The spinless Salpeter equation for a particle of mass 1 in a sum of two powers

In the continuum in three dimensions (ħ = c = 1), H = √(p² + 1) + V(r), with V = r^(3/2) + 4√r. Bound the lowest level E for ℓ = 0, 1 and 3. Gaps are relative to the kinetic energy, without the rest mass.

Bounds are rounded outwards (lower ones down, upper ones up). Gaps and other percentages come from the printed numbers.

Two local substitutes for the root give lower bounds. One is Herbst's inequality, which in the sector ℓ is |p| ≥ C/r with C = 2Γ(ℓ/2 + 1)²/Γ(ℓ/2 + ½)². It's applied after √(p² + 1) ≥ s|p| + √(1 − s²) for any s in [0, 1]. The other uses that the square root is operator monotone: for any φ(r), 1 + p² ≥ M = 1 + φ′ + (2ℓ + 2)φ/r − φ², so H ≥ V + √M if M ≥ 0. From above, the root lies below each tangent (1 + p² + μ²)/(2μ), which gives a Schrödinger operator, and Ritz's method can take it exactly in momentum space. All bounds are proved in interval arithmetic. Brackets show the gap to the best bound on the other side.

For ℓ = 0, where the kinetic energy is about 1.54 (uncertified):
- With C = 2/π and s = 0.87, V + 0.87C/r ≥ 4.154, with its minimum at r ≈ 0.36, and the mass adds about 0.493, so E ≥ 4.64 (78%).
- φ = 9.2r e^(−2r) gives M = 1 + 27.6e^(−2r) − 18.4r e^(−2r) − 84.64r²e^(−4r) and E ≥ 5.34 (32%), tightest at r ≈ 0 and 0.61.
- φ = 6r e^(−2r) + r/(0.2 + r) gives M = 1 + 3/(0.2 + r) − r/(0.2 + r)² − r²/(0.2 + r)² + 18e^(−2r) − 12r e^(−2r) − 12r²e^(−2r)/(0.2 + r) − 36r²e^(−4r) and E ≥ 5.48 (23%), tightest at r ≈ 0.57.
- The best φ solves a Klein–Gordon problem: a validated node count shows 1 + p² ≥ max(5.7 − V, 0)², so E ≥ 5.70 (9.0%).
- The nonrelativistic tangent μ = 1 adds 1 to the level of p²/2 + V, at most 5.732, so E ≤ 6.74 (68%).
- The tangent μ = 2.6 adds about 1.492 to the level of p²/5.2 + V, at most 4.524, so E ≤ 6.02 (21%).
- The radial function e^(−2.7r) has ⟨V⟩ = 1255√15 √π/2592 ≈ 3.324 and ⟨p²⟩ = 7.29, so Jensen's inequality would put its kinetic term below 2.880. Its momentum density, ∝ p²/(p² + 7.29)⁴, gives about 2.556, so E ≤ 5.88 (12%).
- Polynomials of 4, 6 and 8 terms times e^(−4r) give E ≤ 5.8392, 5.8390 and 5.8390 (1.7 s).
So 5.70 ≤ E ≤ 5.8390, a gap of 9.0%. The last Ritz step gained under 0.1% of that.

For ℓ = 1, where the kinetic energy is about 2.12 (uncertified):
- With C = π/2 and s = 0.93, V + 0.93C/r ≥ 5.993, with its minimum at r ≈ 0.63, and the mass adds about 0.368, so E ≥ 6.36 (42%).
- φ = 7/(2 + r) gives M = 1 + 28/(r(2 + r)) − 56/(2 + r)² and E ≥ 6.78 (22%), tightest at r ≈ 0.70.
- φ = 0.1/(2 + r) + 7.2r e^(−r) gives M = 1 + 0.4/(r(2 + r)) − 0.11/(2 + r)² + 36e^(−r) − 7.2r e^(−r) − 1.44r e^(−r)/(2 + r) − 51.84r²e^(−2r) and E ≥ 7.09 (7.3%), tightest at r ≈ 0.83.
- The best φ gives E ≥ 7.172 (3.5%).
- The nonrelativistic tangent μ = 1 adds 1 to the level of p²/2 + V, at most 7.6371, so E ≤ 8.638 (69%).
- The tangent μ = 3.2 adds about 1.7563 to the level of p²/6.4 + V, at most 5.6426, so E ≤ 7.399 (11%).
- The radial function r e^(−3.3r) has ⟨V⟩ = 1015√165 √π/5632 ≈ 4.1032 and ⟨p²⟩ = 10.89, so Jensen's inequality would put its kinetic term below 3.4482. Its momentum density, ∝ p⁴/(p² + 10.89)⁶, gives about 3.1803, so E ≤ 7.284 (5.3%).
- Polynomials of 4, 6 and 8 terms times r e^(−5r) give E ≤ 7.24569, 7.24554 and 7.24553 (1.8 s).
So 7.172 ≤ E ≤ 7.24553, a gap of 3.5%. The last Ritz step gained under 0.1% of that.

For ℓ = 3, where the kinetic energy is about 3.05 (uncertified):
- With C = 9π/8 and s = 0.97, V + 0.97C/r ≥ 8.427, with its minimum at r ≈ 0.99, and the mass adds about 0.243, so E ≥ 8.67 (21%).
- φ = 10r e^(−r) gives M = 1 + 90e^(−r) − 10r e^(−r) − 100r²e^(−2r) and E ≥ 9.07 (8.0%), tightest at r ≈ 1.1.
- φ = 8.5r e^(−r) + 16.5r/(25 + r²) gives M = 1 + 148.5/(25 + r²) + 76.5e^(−r) − 8.5r e^(−r) − 305.25r²/(25 + r²)² − 280.5r²e^(−r)/(25 + r²) − 72.25r²e^(−2r) and E ≥ 9.13 (6.1%), tightest at r ≈ 0 and 1.2.
- The best φ gives E ≥ 9.285 (0.98%).
- The nonrelativistic tangent μ = 1 adds 1 to the level of p²/2 + V, at most 10.7358, so E ≤ 11.736 (80%).
- The tangent μ = 4.1 adds about 2.1720 to the level of p²/8.2 + V, at most 7.2663, so E ≤ 9.439 (5.0%).
- The radial function r³ e^(−4.2r) has ⟨V⟩ ≈ 5.2378 and ⟨p²⟩ = 17.64, so Jensen's inequality would put its kinetic term below 4.3175. Its momentum density, ∝ p⁸/(p² + 17.64)¹⁰, gives about 4.1106, so E ≤ 9.349 (2.1%).
- Polynomials of 4, 6 and 8 terms times r³ e^(−6r) give E ≤ 9.31495, 9.31487 and 9.31487 (2.0 s).
So 9.285 ≤ E ≤ 9.31487, a gap of 0.98%. The last Ritz step gained under 0.1% of that.

The step from ℓ = 0 to ℓ = 1 is therefore between 1.33 and 1.55.